Building a superpotential for the Cornell potential for strangeonium, one function at a time

In the continuum in three dimensions, H = −2∇² + V(r), in GeV and GeV⁻¹, for two quarks of mass 0.5, with V(r) = −0.25/r + 0.2r. Bound the lowest level E with ℓ = 2 and with ℓ = 4 by factorizing H. Errors are relative to the kinetic energy.

Bounds are rounded outwards (lower ones down, upper ones up). Errors come from the printed numbers, unless stated otherwise.

For ℓ = 2 and any φ(r), let A = d/dr − 3/r + φ. On reduced radial functions H = 2A†A + L, where L = V + 2(φ′ + 6φ/r − φ²), so E ≥ inf L (Barta), as A†A ≥ 0. If the solution of Au = 0 has a finite norm and energy, it gives the upper bound ⟨L⟩. Maximizing inf L is a convex problem. Of 32 candidate terms, each step adds the one that does best and can be rounded and proved in interval arithmetic, with near ties going to the shorter formula. A few of the others, picked by rank, are compared with it, using unrounded and uncertified optima. The tables give each step's bounds, L at a few radii, and the time to round and prove the lower bound. Errors are measured from the middle of the node count's interval.

1. Alone, √(2 + r) leaves an error of 10%. Using a constant instead would make it 2.1 times as large, and using 1/(20 + r) instead would make it 2.7 times as large. With φ = 0.2√(2 + r), L = −0.25/r − 0.16 + 0.12r + 2.4√(2 + r)/r + 0.2/√(2 + r) ≥ 1.72, tightest at r ≈ 5.9. Here u = r³ exp(−2(2 + r)^(3/2)/15).
2. Adding e^(−0.1r) removes 99% of the error. That gain would be 99.5% as large with 1/(20 + r), 87% with r e^(−0.5r) and under 1% with 1/r. With φ = 0.263√(2 + r) − 0.3503e^(−0.1r), L = −0.25/r − 0.276676 + 0.061662r + 3.156√(2 + r)/r + 0.3685156√(2 + r)e^(−0.1r) − 4.2036e^(−0.1r)/r + 0.07006e^(−0.1r) + 0.263/√(2 + r) − 0.24542018e^(−0.2r) ≥ 1.7844, tightest at r ≈ 2.4 and 6.3. Here u = r³ exp(−263(2 + r)^(3/2)/1500 − 3.503e^(−0.1r)).
3. Adding a constant removes 84% of the error. That gain would be 98% as large with r e^(−0.05r), 64% with r/√(100 + r²) and 33% with 1/r. With φ = 0.316√(2 + r) − 0.1873e^(−0.1r) − 0.23873, L = −3.11476/r − 0.5134080258 + 0.000288r + 3.792√(2 + r)/r + 0.30175472√(2 + r) + 0.2367472√(2 + r)e^(−0.1r) − 2.2476e^(−0.1r)/r − 0.141396516e^(−0.1r) + 0.316/√(2 + r) − 0.07016258e^(−0.2r) ≥ 1.78507, tightest at r ≈ 4.2 and 7.8.

A validated node count gives 1.785201386 < E < 1.785201388, with a kinetic energy near 0.625.
step | lower | error | upper | error | L(2) | L(4.2) | L(5.9) | L(7.9) | L(10) | time
1 | 1.72 | 10% | 1.7929 | 1.2% | 2.455 | 1.788 | 1.720 | 1.776 | 1.904 | 20 ms
2 | 1.7844 | 0.13% | 1.7852077 | 0.0010% | 1.78462 | 1.78482 | 1.78445 | 1.78536 | 1.79168 | 50 ms
3 | 1.78507 | 0.021% | 1.785201473 | 0.000014% | 1.78808 | 1.78508 | 1.78515 | 1.78509 | 1.78562 | 0.1 s

Refitting without one term multiplies the final unrounded error by 46 (√(2 + r)), 180 (e^(−0.1r)) and 6.6 (a constant). At step 3 the dual optimum (uncertified), the lowest-energy distribution that these terms can't rule out, puts probabilities 0.514 and 0.486 at r ≈ 4.27 and 7.89. Its ⟨r⟩ ≈ 6.03 and ⟨V⟩ ≈ 1.16 compare with the true 6.03 and 1.16.

For ℓ = 4, L = V + 2(φ′ + 10φ/r − φ²).

1. Alone, √(2 + r) leaves an error of 6.1%. Using a constant instead would make it 2.3 times as large, and using 1/(20 + r) instead would make it 3.1 times as large. With φ = 0.2√(2 + r), L = −0.25/r − 0.16 + 0.12r + 4√(2 + r)/r + 0.2/√(2 + r) ≥ 2.413, tightest at r ≈ 7.9. Here u = r⁵ exp(−2(2 + r)^(3/2)/15).
2. Adding e^(−0.05r) removes 99% of the error. That gain would be 99% as large with r/√(400 + r²). With φ = 0.28086√(2 + r) − 0.38469e^(−0.05r), L = −0.25/r − 0.3155293584 + 0.0422353208r + 5.6172√(2 + r)/r + 0.4321761336√(2 + r)e^(−0.05r) − 7.6938e^(−0.05r)/r + 0.038469e^(−0.05r) − 0.2959727922e^(−0.1r) + 0.28086/√(2 + r) ≥ 2.46454, tightest at r ≈ 8.0 and 12. Here u = r⁵ exp(−0.18724(2 + r)^(3/2) − 7.6938e^(−0.05r)).
3. Adding r/(4 + r²) removes 91% of the error. That gain would be 96% as large with r e^(−0.5r). With φ = 0.28032√(2 + r) − 0.37545e^(−0.05r) − 0.04114r/(4 + r²), φ′ = 0.14016/√(2 + r) + 0.0187725e^(−0.05r) + 0.04114(2 + r)(r − 2)/(4 + r²)² and L ≥ 2.464817, tightest at r ≈ 6.6 and 10.

A validated node count gives 2.464842815 < E < 2.464842816, with a kinetic energy near 0.843.
step | lower | error | upper | error | L(4) | L(6.3) | L(8.2) | L(10) | time
1 | 2.413 | 6.1% | 2.4707 | 0.69% | 2.789 | 2.455 | 2.414 | 2.458 | 10 ms
2 | 2.46454 | 0.036% | 2.46484347 | 0.000078% | 2.47042 | 2.46493 | 2.46455 | 2.46459 | 60 ms
3 | 2.464817 | 0.0031% | 2.464842827 | 1.4×10⁻⁶% | 2.464938 | 2.464820 | 2.464832 | 2.464819 | 70 ms

At step 3 the dual optimum (uncertified), the lowest-energy distribution that these terms can't rule out, puts probabilities 0.009, 0.543 and 0.448 at r ≈ 2.86, 6.66 and 10.3. Its ⟨r⟩ ≈ 8.26 and ⟨V⟩ ≈ 1.62 compare with the true 8.27 and 1.62.

These factorizations alone put the excitation energy between 0.67961 and 0.67978.